Exactly solvable pieces for the spin-1 Heisenberg model on the tetragonal lattice, J = (1, 1/3)

Spins 1 sit on the infinite tetragonal lattice (square layers in a simple stack). Its 3D cell has one site (A), and A(1,0,0) is A shifted by (1,0,0) cells. Each cell's three bonds form two symmetry classes:
class 1, J₁ = 1: A–A(1,0,0), A–A(0,1,0) (in a layer, making sheets)
class 2, J₂ = 1/3: A–A(0,0,1) (between layers, making chains)
H = Σ J Sᵢ·Sⱼ counts each bond once, with ħ = 1. Bound the ground-state energy per site, e.

Decimal bounds are rounded outwards (lower ones down, upper ones up). Gaps and percentages come from the printed numbers.

Let cₖ be the mean of ⟨S·S⟩ over class k. The classes have 2 and 1 bonds per site, so e = 2c₁ + (1/3)c₂. An operator inequality on a small piece, averaged over its symmetry copies, constrains c₁ and c₂ in any state. Minimizing e under such constraints gives a lower bound. A piece's sites are numbered as listed, and a sum of spins shares its letter with its quantum number.

Single bonds allow −2 ≤ c₁, c₂ ≤ 1, so e ≥ −14/3, with the optimum c = (−2, −2).

Stars.
(a) On the four-arm star {A, A(1,0,0), A(−1,0,0), A(0,1,0), A(0,−1,0)}, K = S₂+S₃+S₄+S₅ and T = S₁+K give S₁·K = (1/2)T(T+1) − (1/2)K(K+1) − 1, with minimum −5 at (K, T) = (4, 3) (next −4 at (3, 2), then −3 at (2, 1)). Its four bonds of class 1 give 4c₁ ≥ −5, which the last optimum's −8 violates.
(b) On the six-arm star {A, A(1,0,0), A(−1,0,0), A(0,1,0), A(0,−1,0), A(0,0,1), A(0,0,−1)}, K = S₂+…+S₇ and T = S₁+K give S₁·K = (1/2)T(T+1) − (1/2)K(K+1) − 1, with minimum −7 at (K, T) = (6, 5) (next −6 at (5, 4), then −5 at (4, 3)). Its bonds 1–2, 1–3, 1–4, 1–5 (class 1) and 1–6, 1–7 (class 2) give 4c₁ + 2c₂ ≥ −7, which the last optimum's −12 violates.
By (a) and (b), e = (1/3)(4c₁) + (1/6)(4c₁ + 2c₂) ≥ −5/3 − 7/6 = −17/6, now at c = (−5/4, −1).

Complete multipartite pieces.
(c) On the square {A, A(1,1,0), A(1,0,0), A(0,1,0)} (opposite corners first), K = S₁+S₂, L = S₃+S₄ and T = K+L give K·L = (1/2)T(T+1) − (1/2)L(L+1) − (1/2)K(K+1), with minimum −6 at (K, L, T) = (2, 2, 0) (next −5 at (2, 2, 1)). Its four bonds of class 1 give 4c₁ ≥ −6, which the last optimum's −5 satisfies.
They gain nothing, as c = (−5/4, −1) still satisfies both inequalities kept for these pieces. The other is 2c₁ + 2c₂ ≥ −6, from equal weights on the square {A, A(1,0,1), A(1,0,0), A(0,0,1)} (opposite corners first).

Trial states give upper bounds.
Put A up, reversing with each step along the first, second or third axis. Then 2 of 2 and 1 of 1 bonds are antiparallel, so c = (−1, −1) and e ≤ −7/3 < −2.3333.
On each antiparallel bond of class 1, with i up and j down, now apply exp(−2iθ SˣᵢSʸⱼ), and write s = sin θ, u = cos θ. These gates commute, and a partner of spin S shortens a site's mean spin by u^(2S). Summing 2S over a site's partners gives m = 8. With g = uᵐ⁻¹, a gated bond's ⟨S·S⟩ is multiplied by gᵢgⱼ + s(gᵢ + gⱼ), and any other's by u^(2S) for each partner that its ends don't share:
  c₁ = −u¹⁴ − 2su⁷
  c₂ = −u¹⁶
At s = 0.11, c ≈ (−1.1291, −0.9072) and e ≤ −2.5606.

Each row keeps the pieces above it, except in the last column. Gaps run from the exact fractions above to the −2.5606 of the gated state, relative to its magnitude.
pieces added | inequalities kept for these pieces (the strongest for each left side) | e ≥ | gap | e ≥ from these and single bonds
single bonds | 4 | −4.6667 | 82% | −4.6667
stars | 6 | −2.8334 | 11% | −2.8334
complete multipartite pieces | 2 | −2.8334 | 11% | −3.5000
The last column also rests on:
  for complete multipartite pieces, e = (5/12)(4c₁) + (1/6)(2c₁ + 2c₂) ≥ −5/2 − 1 = −7/2
Of the inequalities kept in all rows together, four aren't printed above, as no bound in the table needs them.

So −2.8334 ≤ e ≤ −2.5606. The gated state leaves slack 0.4836 in (a) and 0.6692 in (b). Multiplied by 1/3 and 1/6, that is 59% and 41% of the gap of 0.2728. With e ≤ −2.5606, single bonds and the lettered inequalities force −1.250 ≤ c₁ ≤ −1.045; −1.410 ≤ c₂ ≤ −0.181. Separable pairs have c₁ ≥ −1, so there are entangled bonds in class 1.

Varying J₂ alone also uses:
  2c₁ + 2c₂ ≥ −5, from equal weights on the four-arm star {A, A(1,0,0), A(−1,0,0), A(0,0,1), A(0,0,−1)}
The bound is then a broken line:
J₂ | optimal c | e ≥
0 to 1 | (−5/4, −1) | −5/2 − J₂
1 to 2 | (−1, −3/2) | −2 − (3/2)J₂